Lower bounds from smaller clusters, for d p K⁻ μ⁻

Four point charges move in continuous three-dimensional space, with H = Σ pᵢ²/2mᵢ + Σᵢ<ⱼ qᵢqⱼ/rᵢⱼ and ħ = 1. Particles 1 to 4 are d, p, K⁻, μ⁻, with charges +1, +1, −1, −1 and masses 17.75, 8.88, 4.672, 1 in muon masses, so that energies are in muonic hartree. Only Coulomb forces act, and nothing decays. E is the bottom of the spectrum, at zero total momentum. Labels such as 13 name groups of particles. Bound E by splitting H.

Bounds are rounded outwards (lower ones down, upper ones up), with the hydrogen molecules' inverse masses and each ν in the sums over pairs rounded down. Gaps, and percentages of them, come from the printed numbers.

If H is split into pieces, E is at least the sum of their ground energies. An attraction −g/r with kinetic energy νk²/2, where the momentum k is conjugate to the separation, has the ground energy −g²/(2ν). An isolated pair has ν = 1/mᵢ + 1/mⱼ:
attracting pairs | g | ν | energy alone
13 | 1 | 1/17.75 + 1/4.672 | −1.849
14 | 1 | 1/17.75 + 1 | −0.4733
23 | 1 | 1/8.88 + 1/4.672 | −1.531
24 | 1 | 1/8.88 + 1 | −0.4494

Drop the repulsions (12, 34) and divide each particle's kinetic energy equally among its attractions. Rounded down, the pairs get ν₁₃ = 0.1351; ν₁₄ = 0.5281; ν₂₃ = 0.1633; ν₂₄ = 0.5563, so E ≥ −½[1/0.1351 + 1/0.5281 + 1/0.1633 + 1/0.5563] ≥ −8.6084. Better, particle 1 gives all to 13; 2 gives all to 23; 3 gives 0.63 to 13 and 0.37 to 23; 4 gives 0.5 to 14 and 0.5 to 24. Then ν₁₃ = 0.1911; ν₁₄ = ν₂₄ = 0.5; ν₂₃ = 0.1918, and E ≥ −½[1/0.1911 + 2 × 1/0.5 + 1/0.1918] ≥ −7.2234.

At zero total momentum p₁ can be eliminated, and any combination Σcₙpₙ with cⱼ − cᵢ = 1 (and c₁ = 0) is conjugate to the separation of i and j. A semidefinite program picks
k₁₃ = 0.496p₂ + p₃ + 0.29p₄, ν₁₃ = 0.229
k₁₄ = 0.089p₂ + 0.047p₃ + p₄, ν₁₄ = 0.572
k₂₃ = −0.616p₂ + 0.384p₃ − 0.201p₄, ν₂₃ = 0.262
k₂₄ = −0.117p₂ − 0.032p₃ + 0.883p₄, ν₂₄ = 0.581
To three decimals, Σνk² is 0.168p₂² + 0.269p₃² + 1.055p₄² + 0.112p₂·p₃ + 0.113p₂·p₄ + 0.113p₃·p₄, and twice the kinetic energy is 0.169p₂² + 0.27p₃² + 1.056p₄² + 0.113p₂·p₃ + 0.113p₂·p₄ + 0.113p₃·p₄. Unrounded, the latter minus the former is positive semidefinite. So E ≥ −½[1/0.229 + 1/0.572 + 1/0.262 + 1/0.581] ≥ −5.8266.

A triple can also keep part of a repulsion. Each takes a positive part of the kinetic form, which fixes its three ν (rounded here, with their shares of the isolated values; the rest of each is spent in triples that lack that pair). Its energy is at least inf (hφ)/φ for its Hamiltonian h and any φ > 0 (Barta). Here log φ is a polynomial of 255 terms in compactified distances, and Bernstein expansions verify the infimum. With optimized shares:
134: potential −0.33/r₁₃ − 0.7/r₁₄ + 0.59/r₃₄, with ν₁₃ = 0.08945 (33%), ν₁₄ = 0.38200 (36%), ν₃₄ = 0.22432 (18%). Its pair 14 alone would have −0.6414, and the triple is above −0.64565.
234: potential −0.23/r₂₃ − 0.58/r₂₄ + 0.41/r₃₄, with ν₂₃ = 0.08270 (25%), ν₂₄ = 0.43113 (39%), ν₃₄ = 0.19778 (16%). Its pair 24 alone would have −0.3901, and the triple is above −0.39291.
123: potential −0.67/r₁₃ − 0.77/r₂₃ + 0.84/r₁₂, with ν₁₃ = 0.1798 (66%), ν₂₃ = 0.2375 (73%), ν₁₂ = 0.0288 (17%). Its pair 13 alone would have −1.248, and the triple is above −1.25912.
124: potential −0.3/r₁₄ − 0.42/r₂₄ + 0.16/r₁₂, with ν₁₄ = 0.4591 (43%), ν₂₄ = 0.4841 (44%), ν₁₂ = 0.0003 (0.18%). Its pair 24 alone would have −0.1822, and the triple is above −0.27984.
So E ≥ −0.64565 − 0.39291 − 1.25912 − 0.27984 ≥ −2.5776.

Alternatively, keep all six forces. At each distance R of its nuclei, a hydrogen molecule's electrons lie above the clamped curve W(R), which includes 1/R and is bounded below separately. Let −ε(s) be the resulting lower bound on the nuclear motion sk²/2 + W, so that ε(0) = 1.1746. Let 3 and 4 play the molecule's electrons, with an inverse mass of at least a = 0.214, and keep only the relative motion of 1 and 2, whose inverse masses, rounded down, add up to ν = 0.16893. Scaling gives s = ν/a ≥ 0.78, and E ≥ −ε/a = −1.0118/0.214 ≥ −4.7281. Better, give a share θ of the whole potential to this molecule, with a = 0.214, and the rest to a second, of opposite charges, in which 1 and 2 play the electrons, with inverse mass b = 0.05633. What is left lets the nuclei vibrate with s = (0.16893 − 2b)/a ≥ 0.26 and (1.214 − 2a)/b ≥ 13. So E ≥ −1.0491θ²/a − 1.0118(1 − θ)²/b, whose maximum, near θ = 0.786, is at least −3.8513. The value ε = 1.0118 isn't set by the well, but is all that is proved about W beyond R = 170.

From above, 200 correlated Gaussians give E ≤ −2.3183, in ball arithmetic. Relative to that energy:
pieces | E ≥ | gap | seconds
pairs, equal shares | −8.6084 | 271% | –
pairs, tuned shares | −7.2234 | 212% | –
pairs, mixed momenta | −5.8266 | 151% | 0.07
triples | −2.5776 | 11% | 130
one hydrogen molecule | −4.7281 | 104% | –
two hydrogen molecules | −3.8513 | 66% | –
Thus −2.5776 ≤ E ≤ −2.3183, from the row for triples. Triples close 93% of the gap that pairs leave.

The rest is uncertified. The triples' own trial energies add up to −2.5529, so up to about 9.5% of their gap comes from bounding them, and the rest from the splitting. With the repulsions dropped, the best triples would give about −5.64. In the Gaussian state the repulsion is 0.930 (12) and 0.633 (34), or 45% of the pairs' gap of 3.5083. Each triple's mean in that state exceeds its bound. The last column is the loss, relative to |E|, of the best splitting without that triple and its copies.
triple | mean | excess, over all copies | loss without it
134 | −0.57535 | 0.07030 | 16%
234 | −0.29784 | 0.09507 | 11%
123 | −1.22273 | 0.03639 | 68%
124 | −0.22247 | 0.05737 | 5.8%

The relaxations' optimal ⟨1/r⟩, beside the Gaussian state's:
pairs | coupling | pairs' optimum | triples' optimum | Gaussians
12 | +1 | dropped | 0.75 | 0.930
13 | −1 | 4.37 | 2.8 | 3.37
14 | −1 | 1.75 | 0.85 | 0.673
23 | −1 | 3.82 | 1.6 | 1.27
24 | −1 | 1.72 | 0.97 | 0.885
34 | +1 | dropped | 0.40 | 0.633